Bazley's bounds for two charged anyons with statistics parameter 1/4 in a trap

Two anyons in a plane gain the phase exp(iπα), α = 1/4, on exchange, and their wavefunction vanishes at contact. They have H = ½(p₁² + p₂² + r₁² + r₂²) + V in oscillator units, with V = 5/r at distance r. E is the lowest level with relative angular momentum α and an unexcited centre of mass.

Bounds are rounded outwards (lower ones down, upper ones up). Gaps and other percentages come from the printed numbers.

Write the state as f(r) times the free r^(1/4) exp(−r²/4). On f, H = 9/4 + K + V, and means ⟨…⟩ have the weight r^(3/2) exp(−r²/2). Here Krᵏ = k rᵏ − k(k + 1/2) rᵏ⁻², so Kr² = −5 + 2r². ⟨Krᵏ⟩ = 0 and ⟨r⟩ = μ = √2 Γ(7/4)/Γ(5/4) ≈ 1.433966 give ⟨r⁻¹⟩ = (2/3)μ, ⟨r²⟩ = 5/2, ⟨r³⟩ = (7/2)μ, ⟨r⁴⟩ = 45/4 and ⟨r⁵⟩ = (77/4)μ.

K has eigenfunctions f₀ = 1 and f₁ = 1 − (2/5)r², at 0 and 2, and ⟨f₁²⟩ = ⟨1 − (4/5)r² + (4/25)r⁴⟩ = 1 − 2 + 9/5 = 4/5. If P projects on the first n, Schwarz's inequality gives Bazley's V ≥ P(PV⁻¹P)⁻¹P. K plus this smaller operator is an n × n matrix with all other levels untouched, so its levels are lower bounds. V⁻¹ = r/5 needs
⟨f₀|r|f₀⟩ = ⟨r⟩ = μ
⟨f₀|r|f₁⟩ = ⟨r − (2/5)r³⟩ = μ − (7/5)μ = −(2/5)μ
⟨f₁|r|f₁⟩ = ⟨r − (4/5)r³ + (4/25)r⁵⟩ = μ − (14/5)μ + (77/25)μ = (32/25)μ.
Normalized, V⁻¹ ≈ [[0.2868, −0.1283], [−0.1283, 0.4589]], which is inverted before rounding.
n = 1 gives the level 5/(μ) ≈ 3.487, but f₁ stays at 2, so only E − 9/4 ≥ 2.
For n = 2, inverting and adding K gives [[3.985, 1.114], [1.114, 4.491]], with lowest eigenvalue 4.238 − √(0.253² + 1.114²) ≈ 3.096 < 4, so E − 9/4 ≥ 3.095.

From above, ⟨1/r − (2/5)r⟩ = (2/3)μ − (2/5)μ = (4/15)μ and ⟨1/r − (4/5)r + (4/25)r³⟩ = (2/3)μ − (4/5)μ + (14/25)μ = (32/75)μ give the Ritz matrix [[4.780, 2.138], [2.138, 5.824]], with lowest eigenvalue 5.302 − √(0.522² + 2.138²) ≈ 3.101. Here are the bounds on E − 9/4, with gaps relative to V's shift of this level, about 3.10.
n | lower | upper | gap
1 | 2.000 | 4.780 | 90%
2 | 3.0956 | 3.1015 | 0.19%
4 | 3.0968 | 3.0998 | 0.097%
8 | 3.0972 | 3.0990 | 0.058%
16 | 3.09767 | 3.09859 | 0.030%
32 | 3.09795 | 3.09843 | 0.015%
The last step divides the gap by 0.030/0.015 ≈ 2.0 ≈ 2^1.0, and 75% of the rest is the lower bound's, measured from the middle of the final enclosure. Even functions miss the cusp f′(0)/f(0) = 10/3. Inner projections and Rayleigh–Ritz on 6 powers of r, odd ones included (20 ms), give 3.09831087786 ≤ E − 9/4 ≤ 3.09831087800. Altogether 5.34831087786 ≤ E ≤ 5.34831087800.